Blume–Emery–Griffiths model on the triangular lattice, with J₁, J₂, J₃, J₄, K₁ and D

The infinite triangular lattice consists of the integer points (x, y), with metric R² = x² + xy + y². Each site has a spin S = 0 or ±1, and H = Σ J SᵢSⱼ + Σ K Sᵢ²Sⱼ² + Σ D Sᵢ², counting each pair once, with couplings labelled by symmetry class.

class | R² | example | pairs per site
1 | 1 | (0,0) to (1,0) | 3
2 | 3 | (0,0) to (1,1) | 3
3 | 4 | (0,0) to (2,0) | 3
4 | 7 | (0,0) to (2,1) | 6

Bound the ground-state energy per site, E₀, for (J₁, J₂, J₃, J₄, K₁, D) = (−10, 4, −2, 2, −7, 34), (20, 7, 2, −1, 21, 10), (−20, 1, 3, 2, 13, −5) and (12, 4, 2, −1, 7, −7).

With spatial averages Q = ⟨S²⟩, C = ⟨SᵢSⱼ⟩ and X = ⟨Sᵢ²Sⱼ²⟩, the energy per site is E = 3J₁C₁ + 3J₂C₂ + 3J₃C₃ + 6J₄C₄ + 3K₁X₁ + DQ. An inequality that holds in every state of a small cluster can be averaged over all the cluster's symmetry images. That makes it a linear constraint on these moments in any configuration, periodic or not. Below, a, b, c, … are the values on a cluster's sites, in order, and brackets give the classes of their pairs. Each step adds a constraint that the last optimum violates, and minimizes E again. The steps were picked from a wider search, with the final certificate known.

For (−10, 4, −2, 2, −7, 34), E = 34Q − 30C₁ + 12C₂ − 6C₃ + 12C₄ − 21X₁. Term by term, E ≥ −81 at the moments (Q, C₁, C₂, C₃, C₄, X₁) = (0, 1, −1, 1, −1, 1).
On the pair a (0,0), b (1,0) [in class 1], the integer N = a−b has ⟨N⟩ = 0 and ⟨N²⟩ = 2Q − 2C₁, so N(N−1) ≥ 0 gives L₁ = Q − C₁ ≥ 0. It was −1 at the last optimum; now linear programming gives E ≥ −51 at (0, 0, −1, 1, −1, 1).
On (0,0), (2,0) [in class 3], (a−b)(a−b−1) ≥ 0 gives L₂ = Q − C₃ ≥ 0. It was −1; now E ≥ −47 at (1, 1, −1, 1, −1, 1).
On the triangle a (0,0), b (1,0), c (1,1) [ab, bc in class 1; ac in 2], (2b−a−c)(2b−a−c−1) ≥ 0 gives L₃ = 3Q − 4C₁ + C₂ ≥ 0. It was −2; now E ≥ −75/2 at (0, −1/4, −1, 0, −1, 1).
On the sites of L₁, a² + b² − 2a²b² ≥ 0 in all 3² states, so L₄ = Q − X₁ ≥ 0. It was −1; now E ≥ −32 at (1, 1/2, −1, 1, −1, 1).
On (0,0), (2,0), (0,1) [ac in 1; bc in 2; ab in 3], (2a−b−c)(2a−b−c−1) ≥ 0 gives L₅ = 3Q − 2C₁ + C₂ − 2C₃ ≥ 0. It was −1; now E ≥ −29 at (1, 1/2, −1, 1/2, −1, 1).
On (3,0), (0,1), (1,3) [all pairs in class 4], ab + ac + bc ≥ −1 in all 3³ states, so L₆ = 1 + 3C₄ ≥ 0. It was −2; now E ≥ −21 at (1, 1/2, −1, 1/2, −1/3, 1).
On the sites of L₃, a² + 2b² + c² − 2ab + 2ac − 2bc − a²b² − b²c² ≥ 0 in all 3³ states, so L₇ = 2Q − 2C₁ + C₂ − X₁ ≥ 0. It was −1; now E ≥ −15 at (1, 1, 1, 1, −1/3, 1).
On (0,0), (0,1), (2,1) [ab in 1; bc in 3; ac in 4], a² + b² − ab + ac − bc − a²b² ≥ 0 in all 3³ states, so L₈ = 2Q − C₁ − C₃ + C₄ − X₁ ≥ 0. It was −4/3; now E ≥ −7 at (1, 1, 1, −1/3, −1/3, 1).
The certificate is E + 7 = 2L₆ + 12L₇ + 6L₈ + 2(1 − Q) + 3(1 − X₁), in which no term is negative. From above, a search of periodic cells suggests S = −1 where y ≡ 0, 1, 2 mod 6; otherwise S = +1 (6-site cell). Per cell SᵢSⱼ sums to 10 over 18, 2 over 18, 2 over 18 and −12 over 36 pairs, and the moments are (1, 5/9, 1/9, 1/9, −1/3, 1), so E₀ = −7.
Relative to the ordering energy (a uniformly random configuration’s energy minus this one’s), 40/3 + 7 = 61/3, the gap went 364%, 216%, 197%, 150%, 123%, 108%, 69%, 39%, 0, and dropping one constraint reopens it to 20% (L₆), 59% (L₇) or 39% (L₈). The simpler choice of S = −1 where y ≡ 0, 1 mod 4; otherwise S = +1 (4-site cell) has moments (1, 1/3, −1/3, −1/3, −1/3, 1), so the certificate's nonzero term is L₈ = 2/3, and it lies 6·(2/3) = 4 above the lower bound.

For (20, 7, 2, −1, 21, 10), E = 10Q + 60C₁ + 21C₂ + 6C₃ − 6C₄ + 63X₁. With L₁ to L₈, E ≥ −93 at (0, −1, −1, −1, 1, 0).
On (0,0), (2,1) [in class 4], (b−a)(b−a−1) ≥ 0 gives L₉ = Q − C₄ ≥ 0. It was −1; now E ≥ −87 at (0, −1, −1, −1, 0, 0).
On the sites of L₁, ab + a²b² ≥ 0 in all 3² states, so L₁₀ = C₁ + X₁ ≥ 0. It was −1; now E ≥ −25 at (1/2, 0, −1, −1, 1/2, 0).
On the sites of L₂, a² + b² + 2ab ≥ 0 in all 3² states, so L₁₁ = Q + C₃ ≥ 0. It was −1/2; now E ≥ −23 at (1, 0, −1, −1, 1, 0).
On the sites of L₁, −a² − b² + a²b² ≥ −1 in all 3² states, so L₁₂ = 1 − 2Q + X₁ ≥ 0. It was −1; now E ≥ −22 at (1/2, 0, −1, −1/2, 1/2, 0).
On (0,0), (1,1) [in class 2], a² + b² + 2ab ≥ 0 in all 3² states, so L₁₃ = Q + C₂ ≥ 0. It was −1/2; now E ≥ −20 at (1, −1, −1, −1, 1, 1).
On a (2,−1), b (−1,0), c (0,0), d (1,1) [bc in 1; ac, ad, cd in 2; ab, bd in 4], 2a² + 2d² − 2ab + 2ac + 4ad − bc − 2bd + 2cd + b²c² ≥ 0 in all 3⁴ states, so L₁₄ = 4Q − C₁ + 8C₂ − 4C₄ + X₁ ≥ 0. It was −6; now E ≥ −41/4 at (1, −1, −11/12, −1, −1/3, 1).
On the regular hexagon a (1,0), b (2,0), c (0,1), d (2,1), e (0,2), f (1,2), add these lines, whose means follow the arrows:
  a² + b² + c² + d² + e² + f² → 6Q
  2(ab + ac + bd + ce + df + ef) → 12C₁
  2(ad + ae + bc + bf + cf + de) → 12C₂
  2(af + be + cd) → 6C₃
Over 3⁶ states the least sum is 0, so L₁₅ = Q + 2C₁ + 2C₂ + C₃ ≥ 0. It was −23/6; now E ≥ −1 at (1/2, 0, 0, −1/2, 1/2, 0).
On a (−1,−1), b (0,0), c (1,0), d (0,1), add:
  2a² → 2Q
  cd − (bc + bd) → −C₁
  2ab → 2C₂
  −2(ac + ad) → −4C₄
  b²c² + b²d² + c²d² → 3X₁
Over 3⁴ states the least sum is 0, so L₁₆ = 2Q − C₁ + 2C₂ − 4C₄ + 3X₁ ≥ 0. It was −1; now E ≥ −1/2 at (1/2, 0, −1/6, −1/6, 1/6, 0).
On a (0,0), b (1,0), c (2,0), d (0,1), e (1,1), f (0,2), add:
  −(b² + d² + e²) → −3Q
  ac + af + cf → 3C₃
  a²b² + a²d² + b²c² + b²d² + b²e² + c²e² + d²e² + d²f² + e²f² → 9X₁
Over 3⁶ states the least sum is −1, so L₁₇ = 1 − 3Q + 3C₃ + 9X₁ ≥ 0. It was −1; now E ≥ −1/4 at (1/4, 0, −1/12, −1/12, 1/12, 0).
The certificate is E + 1/4 = 51L₁₀ + (5/4)L₁₄ + (21/4)L₁₅ + (1/4)L₁₆ + (1/4)L₁₇ + (31/4)X₁. Take S = −1 where 2x − y ≡ 0 mod 8; S = +1 for 4; otherwise S = 0 (8-site cell). Per cell SᵢSⱼ sums to 0 over 24, −2 over 24, −2 over 24 and 4 over 48 pairs, which matches the optimum, so E₀ = −1/4.
Relative to the ordering energy, 104/3 + 1/4 = 419/12, the gap went 266%, 248%, 71%, 65%, 62%, 57%, 29%, 2.1%, 0.72%, 0, and dropping one constraint reopens it to 127% (L₁₀), 6.4% (L₁₄), 29% (L₁₅), 0.24% (L₁₆) or 0.72% (L₁₇). As Q = 1/4 − (3/2)L₁₀ − (1/4)L₁₄ + (3/4)L₁₅ + (1/4)L₁₆ − (1/4)L₁₇ + (13/4)X₁, any configuration within ε of E₀ has 1/4 − ε ≤ Q ≤ 1/4 + ε.

For (−20, 1, 3, 2, 13, −5), E = −5Q − 60C₁ + 3C₂ + 9C₃ + 12C₄ + 39X₁. With L₁ to L₁₇, E ≥ −115/3 at (2/3, 2/3, 2/3, −2/3, −1/3, 1/3).
On the sites of L₁, −ab + a²b² ≥ 0 in all 3² states, so L₁₈ = −C₁ + X₁ ≥ 0. It was −1/3; now E ≥ −36 at (1, 1, 1, −1, −1/3, 1).
On (0,0), (1,0), (2,0) [ab, bc in 1; ac in 3], a² + 2b² + c² − 2ab + 2ac − 2bc − a²b² − b²c² ≥ 0 in all 3³ states, so L₁₉ = 2Q − 2C₁ + C₃ − X₁ ≥ 0. It was −2; now E ≥ −312/17 at (11/17, 5/17, −7/17, −7/17, −1/3, 5/17).
On the rhombus a (0,0), b (1,0), c (0,1), d (1,1), add:
  −2(a² + d²) − 4(b² + c²) → −12Q
  bc − 2(ab + ac + bd + cd) → −7C₁
  2ad → 2C₂
  3b²c² + 2(a²b² + a²c² + b²d² + c²d²) → 11X₁
Over 3⁴ states the least sum is −6, so L₂₀ = 6 − 12Q − 7C₁ + 2C₂ + 11X₁ ≥ 0. It was −24/17; now E ≥ −152/9 at (7/9, 5/9, 5/9, 1/9, −1/3, 5/9).
On a (0,0), b (1,0), c (2,0), d (0,1), e (0,2), add:
  2a² + b² + c² + d² + e² → 6Q
  2bd − 2(bc + de) − 3(ab + ad) → −8C₁
  −2(be + cd) → −4C₂
  3(ac + ae) + 2ce → 8C₃
Over 3⁵ states the least sum is 0, so L₂₁ = 3Q − 4C₁ − 2C₂ + 4C₃ ≥ 0. It was −5/9; now E ≥ −611/37 at (26/37, 55/111, 25/111, 3/37, −1/3, 55/111).
On a (1,−1), b (−2,0), c (0,0), d (0,1), add:
  2c² + a² + b² + d² → 5Q
  −3(ac + cd) → −6C₁
  2ad → 2C₂
  −3bc → −3C₃
  2(ab + bd) → 4C₄
Over 3⁴ states the least sum is 0, so L₂₂ = 5Q − 6C₁ + 2C₂ − 3C₃ + 4C₄ ≥ 0. It was −65/111; now E ≥ −741/47 at (26/47, 40/141, −35/141, −12/47, −1/3, 40/141).
On a (2,−1), b (0,0), c (1,0), d (1,1), e (2,1), f (0,2), add:
  2(a² + b² + e² + f²) + c² + d² → 10Q
  2cd − 3(ac + bc + de + df) → −10C₁
  4(ab + ef) − 3(ad + bd + ce + cf) → −4C₂
  4(ae + bf) → 8C₃
  4(af + be) → 8C₄
Over 3⁶ states the least sum is 0, so L₂₃ = 5Q − 5C₁ − 2C₂ + 4C₃ + 4C₄ ≥ 0. It was −24/47; now E ≥ −15 at (2/3, 4/9, 1/9, 0, −2/9, 4/9).
The certificate is E + 15 = 15L₁₈ + (7/2)L₁₉ + (5/2)L₂₀ + L₂₁ + (3/2)L₂₂ + (3/2)L₂₃. Take S = −1 where y ≡ 0, 1 mod 6; S = +1 for 3, 4; otherwise S = 0 (6-site cell). Per cell SᵢSⱼ sums to 8 over 18, 2 over 18, 0 over 18 and −8 over 36 pairs, which matches the optimum, so E₀ = −15.
Relative to the ordering energy, 14 + 15 = 29, the gap went 80%, 72%, 12%, 6.5%, 5.2%, 2.6%, 0, and dropping one constraint reopens it to 11% (L₁₈), 0.59% (L₁₉), 9.4% (L₂₀), 0.67% (L₂₁), 3.0% (L₂₂) or 2.6% (L₂₃). The simpler choice of S = 0 where y ≡ 0 mod 5; S = −1 for 3, 4; otherwise S = +1 (5-site cell) has moments (4/5, 2/5, −1/15, −2/15, −1/3, 2/3), so the certificate's nonzero terms are L₁₈ = 4/15, L₂₀ = 4/5, L₂₁ = 2/5, L₂₂ = 8/15 and L₂₃ = 4/15, and it lies 15·(4/15) + (5/2)·(4/5) + 2/5 + (3/2)·(8/15) + (3/2)·(4/15) = 38/5 above the lower bound.

For (12, 4, 2, −1, 7, −7), E = −7Q + 36C₁ + 12C₂ + 6C₃ − 6C₄ + 21X₁. With L₁ to L₂₃, E ≥ −22 at (1, −1, 0, 1, 1, 1).
On (0,0), (2,1), (1,2) [bc in 1; ab, ac in 4], (b+c−2a)(b+c−2a−1) ≥ 0 gives L₂₄ = 3Q + C₁ − 4C₄ ≥ 0. It was −2; now E ≥ −19 at (1, −1, 0, 1, 1/2, 1).
On the centred hexagon a (1,0), b (2,0), c (0,1), d (1,1), e (2,1), f (0,2), g (1,2), add:
  3(ad + bd + cd + de + df + dg) + 2(ab + ac + be + cf + eg + fg) → 30C₁
  2(ae + af + bc + bg + cg + ef) → 12C₂
  2(ag + bf + ce) → 6C₃
  a²b² + a²c² + a²d² + b²d² + b²e² + c²d² + c²f² + d²e² + d²f² + d²g² + e²g² + f²g² → 12X₁
Over 3⁷ states the least sum is −2, so L₂₅ = 1 + 15C₁ + 6C₂ + 3C₃ + 6X₁ ≥ 0. It was −5; now E ≥ −9 at (1, −1, 5/6, 1, 1/2, 1).
On the sites of L₂₅, add:
  2d² + a² + b² + c² + e² + f² + g² → 8Q
  3(ad + bd + cd + de + df + dg) + 2(ab + ac + be + cf + eg + fg) → 30C₁
  2(ae + af + bc + bg + cg + ef) → 12C₂
  2(ag + bf + ce) → 6C₃
Over 3⁷ states the least sum is 0, so L₂₆ = 4Q + 15C₁ + 6C₂ + 3C₃ ≥ 0. It was −3; now E ≥ −129/16 at (5/8, −1/4, −5/48, 5/8, 13/32, 1/4).
On (0,0), (1,0), (0,1) [all pairs in class 1], −a² − b² − c² + a²b² + a²c² + b²c² ≥ −1 in all 3³ states, so L₂₇ = 1 − 3Q + 3X₁ ≥ 0. It was −1/8; now E ≥ −15/2 at (2/3, −1/3, 1/18, 2/3, 5/12, 1/3).
On a (0,−1), b (2,−1), c (−1,0), d (0,0), e (1,0), f (2,0), g (−1,1), k (0,1), l (1,1), add:
  −4k² − 6(d² + e²) → −16Q
  5(cd + ef) + 4(ac + bf + cg + de + dk + ek + fl) + 3(ad + be + dg + el) + 2(gk + kl) → 54C₁
  4(ag + bl) + 2(ck + fk) → 12C₂
  2(ak + bk + ce + df) − 2(ab + gl) → 4C₃
  −4(af + al + bc + bg + cl + fg) → −24C₄
  4(a²c² + b²f² + d²e² + d²k² + e²k²) + 3(a²d² + b²e² + c²d² + d²g² + e²f² + e²l²) + 2(c²g² + f²l² + g²k² + k²l²) → 46X₁
Over 3⁹ states the least sum is −12, so L₂₈ = 6 − 8Q + 27C₁ + 6C₂ + 2C₃ − 12C₄ + 23X₁ ≥ 0. It was −4; now E ≥ −955/156 at (15/26, −5/78, 1/52, −19/39, 343/936, 19/78).
On the sites of L₁₇, add:
  2(a² + c² + f²) → 6Q
  2(ab + ad + bc + ce + df + ef) + bd + be + de → 15C₁
  2(ae + bf + cd) → 6C₂
  4(ac + af + cf) → 12C₃
  b²d² + b²e² + d²e² → 3X₁
Over 3⁶ states the least sum is 0, so L₂₉ = 2Q + 5C₁ + 2C₂ + 4C₃ + X₁ ≥ 0. It was −5/6; now E ≥ −6 at (1/2, −1/6, 1/6, −1/6, 1/6, 1/6).
The certificate is E + 6 = (1/9)L₂₅ + (4/3)L₂₆ + (26/9)L₂₇ + (1/2)L₂₈ + (1/6)L₂₉. Take S = −1 where x − y ≡ 0 mod 4; S = +1 for 2; otherwise S = 0 (4-site cell). Per cell SᵢSⱼ sums to −2 over 12, 2 over 12, −2 over 12 and 4 over 24 pairs, which matches the optimum, so E₀ = −6.
Relative to the ordering energy, 14/3 + 6 = 32/3, the gap went 150%, 122%, 28%, 19%, 14%, 1.1%, 0, and dropping one constraint reopens it to 0.24% (L₂₅), 10% (L₂₆), 3.4% (L₂₇), 14% (L₂₈) or 1.1% (L₂₉). The simpler choice of S = −1 where x − y ≡ 0 mod 3; S = +1 for 1; otherwise S = 0 (3-site √3×√3 cell) has moments (2/3, −1/3, 2/3, −1/3, −1/3, 1/3), so the certificate's nonzero terms are L₂₅ = 1, L₂₆ = 2/3 and L₂₈ = 20/3, and it lies (1/9)·1 + (4/3)·(2/3) + (1/2)·(20/3) = 13/3 above the lower bound.

The searches whose results were kept took 1 s.